Second-order bounds on the dipole moment μ_z of H₂NNa

H₂NNa is planar (yz), with N–Na in that order along the twofold axis z. It has N–H = 1.02 Å, N–Na = 2.07 Å and ∠HNNa = 128°. Ĥ is the Coulomb Hamiltonian of 8 electrons (12 more are frozen) in 9 orbitals: 5a₁² 2b₂² 6a₁² 2b₁² of Hartree–Fock (RHF) in cc-pVDZ, and the span of their 5 most occupied MP2 natural virtuals. Its rounded integrals define a finite-basis problem, not the continuum one. Energies are in Eh, with totals counted from E(RHF) = −217.438 Eh. The Fock levels are 5a₁ −0.953 (65% on N), 2b₂ −0.484 (57% on N), 6a₁ −0.358 (82% on N), 2b₁ −0.249 (93% on N), 3b₁ 0.735, 7a₁ 0.743, 3b₂ 0.759 (56% on H), 8a₁ 0.809 and 4b₂ 1.040. Percentages are uncertified weights of orbitals on sets of like atoms and, below, of vectors in excitations i → a of the RHF determinant (only the largest are listed).

ψ is the lowest of 1408 ¹A₁ states (in C₂v), and A is the dipole moment μ_z, Σqz over all charges q, about the centre of nuclear charge (in D). Operators are projected on these states. Enclose ⟨A⟩ in ψ with a width quadratic in the error of the trial states φ: the normalized Møller–Plesset wavefunctions through a given order. A sharp floor under the second level may be used. Bounds are rounded outwards. Widths are taken from the printed bounds; other table entries, intermediate steps and diagnostics use unrounded values.

As exceptions, shares of the width and ratios quoted in the text come from the printed numbers. The bound s on the sine of φ's angle to ψ is rounded up.

The one-electron matrix of A has the rounded eigenvalues 1.27, 2.74, 3.63, 3.82, 5.21, 5.88, 6.63, 8.3, 8.7, and the frozen electrons add −37.41. Filling the unrounded ones from either end with 4 pairs gives A₋ = −14.5 ≤ A ≤ A₊ = 21.7. The second ¹A₁ level (67% 2b₁ → 3b₁), rounded down, is β = 0.536. A verified Cholesky factorization of Ĥ − β plus a rank-one term proves that only ψ lies below it (this step needs the whole matrix, and is not timed below). Let E and a be the means in φ, r = (Ĥ − E)φ, σ = ‖r‖ and f = (A − a)φ. By Temple and Eckart, the sine of φ's angle to ψ is at most s = σ/√(σ² + (β − E)²).

For x ⊥ φ, subtracting [Ĥ, |x⟩⟨φ| − |φ⟩⟨x|] from A leaves ⟨A⟩ unchanged since ψ is an eigenstate (the hypervirial theorem). In φ, the mean becomes a′ = a − 2⟨r, x⟩ and the spread ρ = ‖f − Kx‖, where K is Ĥ − E projected off φ. Splitting ψ along and across φ then puts ⟨A⟩ between a′ ∓ 2sρ + s²(A∓ − a′ ∓ 2σ‖x‖), and solving Kx ≈ f removes the term linear in s.

Order 3 has E = −0.1209 and σ = 0.01891, so s = 0.01891/√(0.01891² + 0.6569²) ≈ 0.0288. It has a = 6.3786, ‖f‖ = 3.798 and ⟨r, f⟩ = 0.00367. On f, K has mean 0.93048 and root mean square 0.95937, so the best multiple is x = (0.93048/0.95937²) f = 1.01 f, with ρ = 3.798×√(1 − (0.93048/0.95937)²) ≈ 0.925. With x minimizing ρ among m vectors f, Kf, …:
m | ms | ρ | ‖x‖ | a′ | 2sρ | lower | upper
0 | – | 3.80 | 0 | 6.3786 | 0.219 | 6.14 | 6.61
1 | 7 | 0.925 | 3.84 | 6.3712 | 0.0532 | 6.30 | 6.44
2 | 24 | 0.396 | 4.25 | 6.3690 | 0.0228 | 6.328 | 6.405
4 | 43 | 0.0958 | 4.39 | 6.3686 | 0.00551 | 6.345 | 6.387
8 | 64 | 0.0126 | 4.41 | 6.3687 | 0.000728 | 6.350 | 6.383
16 | 86 | 3.81×10⁻⁵ | 4.41 | 6.3687 | 2.19×10⁻⁶ | 6.351 | 6.382

At m = 8 the bounds are 6.3687 − 0.000728 − 0.000828×(20.87 + 0.17) and 6.3687 + 0.000728 + 0.000828×(15.33 + 0.17). The two terms in ρ are then 4.4% of the width, against 93% at m = 0. The last x is 38% 6a₁ → 8a₁, 25% 2b₂ → 3b₂ and 18% 2b₁ → 3b₁, and its largest contributions to a′ − a are −0.0024 (2b₂ → 3b₂), −0.0011 (5a₁ → 7a₁) and −0.00077 (2b₁² → 3b₁²).

Diagonalization gives 6.36850, from which these errors are counted. Each row uses the first m within 15% of its best width, and the last column divides its width by 0.161, the distance from RHF's 6.530 to the uncertified true 6.369 (A₋ or A₊ marks a bound no better than that):
φ | dimension | σ | s | error of a | of the last a′ | width at m = 0 | m used | lower | upper | relative width
RHF | 1 | 0.531 | 0.704 | 0.16 | 0.027 | 30 | 1 | −9 | 19 | 170
order 1 | 73 | 0.197 | 0.292 | 0.10 | 0.0025 | 7.7 | 4 | 4.3 | 8.0 | 23
order 2 | 737 | 0.0512 | 0.0779 | 0.027 | 0.00068 | 1.5 | 8 | 6.23 | 6.47 | 1.5
order 3 | 1357 | 0.0189 | 0.0288 | 0.010 | 0.00015 | 0.47 | 8 | 6.350 | 6.383 | 0.20
order 4 | 1408 | 0.00831 | 0.0127 | 0.0045 | 3.3×10⁻⁵ | 0.21 | 8 | 6.3649 | 6.3713 | 0.040
order 6 | 1408 | 0.00175 | 0.00266 | 0.00095 | 1.6×10⁻⁶ | 0.041 | 16 | 6.36835 | 6.36862 | 0.0017

From order 1 to order 6, s falls 110-fold, the plain width 190-fold and the corrected one 14000-fold. The RHF value, 6.529642, is first excluded by order 2, and order 6 proves that correlation in this space lowers ⟨A⟩ by 0.16102 to 0.16130 D. ⟨A⟩ is positive, as order 1 is the first to prove. Of the uncertified shift, −0.161, changes of occupation (chiefly 2b₂ −0.030, 6a₁ −0.033, 2b₁ −0.032, 3b₁ +0.031 and 7a₁ +0.028) supply −0.067. The other −0.094 is off-diagonal, A_pq times the density matrix, with its largest terms from 6a₁–8a₁ (2×1.62×(−0.0103) ≈ −0.033), 2b₂–3b₂ (2×1.37×(−0.0109) ≈ −0.030) and 2b₁–3b₁ (2×0.902×(−0.00766) ≈ −0.014).

Changing N–Na from 2.07 Å, with new orbitals, order 6 gives:
N–Na | RHF | range | s | m | ρ | a′ | lower | upper
1.80 Å | 5.61 | [−13.6, 20.5] | 0.0025 | 16 | 2.3×10⁻⁵ | 5.48418 | 5.48406 | 5.48428
2.40 Å | 7.77 | [−15.5, 23.2] | 0.0030 | 16 | 3.8×10⁻⁵ | 7.55804 | 7.55784 | 7.55818
2.80 Å | 9.41 | [−16.5, 25.2] | 0.0033 | 16 | 5.5×10⁻⁵ | 9.12264 | 9.12237 | 9.12282
3.30 Å | 11.63 | [−18, 27.7] | 0.0036 | 16 | 7.0×10⁻⁵ | 11.23337 | 11.23300 | 11.23358

So ⟨A⟩ rises at each step from 1.80 Å to 3.30 Å.